Intermediate Hamiltonians for a potential that changes its power in two dimensions

In the continuum in two dimensions, H = −∇² + V(r) (ħ = 1, mass ½), with V(r) = 4r√(1 + r²). Bound the lowest level E with |m| = 1 and with |m| = 2, by splitting off a solvable harmonic Hamiltonian H₀ and projecting the rest on N functions. Errors, in brackets, are relative to the kinetic energy.

Bounds are rounded outwards (lower ones down, upper ones up). Errors come from the printed numbers.

Write H = H₀ + W with W > 0. By Cauchy–Schwarz, W ≥ Σ|i⟩(B⁻¹)ᵢⱼ⟨j| for any N functions, where Bᵢⱼ = ⟨i|1/W|j⟩. Bazley takes H₀'s lowest eigenstates, so the levels are bounded below by those of an N×N matrix, but capped at the first level of H₀ that is left out. Ritz's upper bound uses ⟨i|W|j⟩ in place of B⁻¹. Integrals and eigenvalues are enclosed in interval arithmetic, and errors are measured from the middle of a validated node count's interval. The tables give that matrix's lowest eigenvalue, the cap, and the resulting bounds.

For |m| = 1, 9.5562651 < E < 9.5562652, with a kinetic energy near 4.13, and the next level is between 17.646044 and 17.646046, with a kinetic energy near 8.10. The base potential 4r² leaves W = 4r√(1 + r²) − 4r². H₀'s levels begin 8, 16 and 24, and its first two reduced radial functions are r^(3/2) e^(−r²) and (1 − r²)r^(3/2) e^(−r²). In the first, ⟨1/W⟩ ≈ 0.659038, whose inverse 1.51736 replaces ⟨W⟩ ≈ 1.56123. For N = 2, with normalized functions, B ≈ [[0.659038, 0.0869194], [0.0869194, 0.638903]] and B⁻¹ ≈ [[1.54509, −0.210201], [−0.210201, 1.59378]].
N | matrix's lowest | cap | lower | Ritz | lower, next level
1 | 9.5174 | 16 | 9.517 (0.95%) | 9.5613 (0.12%) | 16.00 (20%)
2 | 9.5396 | 24 | 9.539 (0.42%) | 9.55720 (0.023%) | 17.599 (0.58%)
3 | 9.54802 | 32 | 9.5480 (0.20%) | 9.55655 (0.0069%) | 17.622 (0.30%)
4 | 9.55166 | 40 | 9.5516 (0.11%) | 9.55638 (0.0028%) | 17.633 (0.16%)
6 | 9.55442 | 56 | 9.5544 (0.045%) | 9.556293 (0.00067%) | 17.6412 (0.060%)

Lowering the base to 4r² − 12 makes W more nearly constant, but lowers the caps. In its lowest state, ⟨1/W⟩ ≈ 0.0737601, whose inverse 13.55747 replaces ⟨W⟩ ≈ 13.56123. For N = 2, with normalized functions, B ≈ [[0.073760087, 0.00099050624], [0.00099050624, 0.073311273]] and B⁻¹ ≈ [[13.559928, −0.18320775], [−0.18320775, 13.642942]].
N | matrix's lowest | cap | lower | Ritz | lower, next level
1 | 9.55747 | 4 | 4.00 (135%) | 9.5613 (0.12%) | 4.0 (168%)
2 | 9.555778 | 12 | 9.55577 (0.012%) | 9.55720 (0.023%) | 12.00 (70%)
3 | 9.555897 | 20 | 9.55589 (0.0091%) | 9.55655 (0.0069%) | 17.64532 (0.0090%)
4 | 9.556032 | 28 | 9.55603 (0.0057%) | 9.55638 (0.0028%) | 17.64547 (0.0071%)
6 | 9.5561659 | 44 | 9.556165 (0.0024%) | 9.556293 (0.00067%) | 17.64579 (0.0031%)
The cap sets the lower bound on E at N = 1.
The lowered base gives the better lower bound on E at N = 2, 3, 4 and 6.

For |m| = 2, 13.68680362 < E < 13.68680363, with a kinetic energy near 6.11, and the next level is between 21.72608 and 21.72609, with a kinetic energy near 10.1. With the base 4r², H₀'s levels begin 12, 20 and 28, and its first two reduced radial functions are r^(5/2) e^(−r²) and (1 − 2r²/3)r^(5/2) e^(−r²). In the first, ⟨1/W⟩ ≈ 0.597577, whose inverse 1.67342 replaces ⟨W⟩ ≈ 1.68908. For N = 2, with normalized functions, B ≈ [[0.597577, 0.0471098], [0.0471098, 0.590513]] and B⁻¹ ≈ [[1.68402, −0.134347], [−0.134347, 1.70416]].
N | matrix's lowest | cap | lower | Ritz | lower, next level
1 | 13.6734 | 20 | 13.673 (0.23%) | 13.6891 (0.038%) | 20.0 (17%)
2 | 13.68177 | 28 | 13.6817 (0.084%) | 13.68718 (0.0062%) | 21.706 (0.20%)
3 | 13.68460 | 36 | 13.6846 (0.036%) | 13.68691 (0.0017%) | 21.7171 (0.089%)
4 | 13.68571 | 44 | 13.6857 (0.018%) | 13.686840 (0.00060%) | 21.7216 (0.044%)
6 | 13.686450 | 60 | 13.68645 (0.0058%) | 13.6868109 (0.00012%) | 21.7247 (0.014%)

Lowering the base to 4r² − 12 makes W more nearly constant, but lowers the caps. In its lowest state, ⟨1/W⟩ ≈ 0.07305969, whose inverse 13.687438 replaces ⟨W⟩ ≈ 13.6891. For N = 2, with normalized functions, B ≈ [[0.07305969, 0.0006634951], [0.0006634951, 0.07286659]] and B⁻¹ ≈ [[13.68857, −0.1246428], [−0.1246428, 13.72485]].
N | matrix's lowest | cap | lower | Ritz | lower, next level
1 | 13.687438 | 8 | 8.00 (93%) | 13.6891 (0.038%) | 8.0 (136%)
2 | 13.686637 | 16 | 13.68663 (0.0028%) | 13.68718 (0.0062%) | 16.0 (57%)
3 | 13.686684 | 24 | 13.68668 (0.0020%) | 13.68691 (0.0017%) | 21.72577 (0.0031%)
4 | 13.6867346 | 32 | 13.686734 (0.0011%) | 13.686840 (0.00060%) | 21.72584 (0.0024%)
6 | 13.6867792 | 48 | 13.686779 (0.00040%) | 13.6868109 (0.00012%) | 21.725992 (0.00092%)
The cap sets the lower bound on E at N = 1.
The lowered base gives the better lower bound on E at N = 2, 3, 4 and 6.